Quantum bond vibrations in a C₁₄H₈ skeleton with two four-membered rings and two six-membered rings

In a Su–Schrieffer–Heeger model without Coulomb terms, 14 π electrons in all, each of spin ½, move on 14 carbon atoms, bonded along 1–2–3–4–5–6–1, 3–10–11–12–9–10, 4–7–8–9, 7–14–13–8. The one-electron matrix h has −t on each of the 17 bonds, and each t is the coordinate of its own untruncated oscillator, with the potential (t − 1)²/κ and the quantum ω. In units of an unstrained bond's hopping, κ = 0.8 and ω = 0.05. Enclose the ground energy E, counted from the free oscillators' zero-point energy.

Bounds are rounded outwards (lower ones down, upper ones up), and both terms of a bond's energy are rounded so as to lower it. The tables' gaps come from the printed numbers.

At t = 1, det(x + h) = (x⁷ + 3x⁶ − 4x⁵ − 15x⁴ + 14x² + 3x − 1)(x⁷ − 3x⁶ − 4x⁵ + 15x⁴ − 14x² + 3x + 1). The occupied Hückel levels are −2.591, −1.949, −1.947, −1.171, −1.039, −0.457, −0.183, which before rounding give −18.675. A Lewis structure that doubles 1–6, 2–3, 4–5, 7–14, 8–13, 9–12, 10–11, at t = 1.8, gives E ≤ −7·2.8 = −19.6.

At any geometry the electrons' energy is at least −tr|X|, with X = h − μ, and tr|X| ≤ tr(A + XA⁻¹X)/2 for every matrix A > 0. That is quadratic in the t's, so H lies above a set of softened harmonic oscillators. For μ = 0 and a diagonal A, each atom adds −A/2. A bond gains −ct², with c the mean of 1/A on its two atoms, and its ground energy is −c/(1 − κc) + (ω/2)(√(1 − κc) − 1).
A = 2.4, as in McClelland's bound, gives E ≥ −14·1.2 − 17(0.625 + 0.0046) = −27.5032. Better, take A = 2.2 on the eight atoms with two bonds and 2.6 on the six atoms with three bonds:
five bonds of type 2–2: c = 5/11, 1 − κc = 7/11, energy −0.7143 − 0.0051
six bonds of type 2–3: c = 60/143, 1 − κc = 95/143, energy −0.6316 − 0.0047
six bonds of type 3–3: c = 5/13, 1 − κc = 9/13, energy −0.5556 − 0.0042
So E ≥ −(8·2.2 + 6·2.6)/2 − 5·0.7194 − 6·0.6363 − 6·0.5598 = −27.3736.

From above, relaxing the bonds to t = 1 + κp, with p the bond order, moves the levels to −3.67, −2.83, −2.71, −1.71, −1.64, −0.98, −0.49, at an elastic cost of 4.799. From the unrounded levels, that determinant gives E ≤ −23.256, and mixing in states with one phonon and one electron–hole pair gives E ≤ −23.289 (40 ms). The unrounded levels' HOMO–LUMO gap goes from 0.366 to 0.988. The tables give upper minus lower bound relative to the upper bound's gain over Hückel, here 4.614. The choice A = |X|, with μ at the Fermi level, makes the inequality exact at one geometry. At the relaxed one its diagonal is 2.01, 1.96, 2.28, 2.28, 1.96, 2.01, 2.01, 2.14, 2.14, 2.01, 1.85, 1.79, 1.79, 1.85. The first two rows are worked above, and the last bound is a separate certificate with a full matrix A.
A | E ≥ | gap
a number | −27.5032 | 91%
by number of bonds | −27.3736 | 89%
|X| with every t ≈ 1.43 | no bound: the oscillators are unstable | undefined
|X| at the relaxed geometry | no bound: the oscillators are unstable | undefined
optimized (40 ms) | −23.427 | 3.0%

The optimized A leaves frequencies of 0.14 to 0.85 times ω. Against the determinant it loses 0.171, 3.6% of that in the potential's minimum and 96.4% in zero-point energy, while the phonon admixture gains 0.033. Uncertified:
bonds | Hückel p | relaxed t | mean t in the lower bound
1–2, 5–6 | 0.75 | 1.65 | 1.62
1–6 | 0.57 | 1.39 | 1.41
2–3, 4–5 | 0.53 | 1.37 | 1.39
3–4 | 0.45 | 1.35 | 1.36
3–10, 4–7 | 0.62 | 1.55 | 1.52
7–8, 9–10 | 0.36 | 1.38 | 1.36
7–14, 10–11 | 0.44 | 1.19 | 1.23
8–9 | 0.74 | 1.62 | 1.61
8–13, 9–12 | 0.39 | 1.15 | 1.18
11–12, 13–14 | 0.71 | 1.73 | 1.69

one change | range of relaxed t | E ≥, relaxed A | E ≥, optimized A | E ≤ | gap
ω = 0.03 | as above | unstable | −23.361 | −23.276 | 1.8%
ω = 0.3 | as above | unstable | −24.180 | −23.431 | 16%
ω = 0.5 | as above | unstable | −24.719 | −23.524 | 25%
ω = 1 | as above | unstable | −25.930 | −23.710 | 44%
κ = 0.1 | 1.04 to 1.08 | −19.256 | −19.256 | −19.231 | 4.5%
κ = 0.2 | 1.07 to 1.15 | −19.840 | −19.839 | −19.792 | 4.2%
κ = 0.3 | 1.09 to 1.24 | −20.427 | −20.425 | −20.358 | 4.0%
κ = 1.2 | 1.17 to 2.14 | unstable | −25.922 | −25.731 | 2.7%
κ = 1.5 | 1.19 to 2.44 | unstable | −27.832 | −27.594 | 2.7%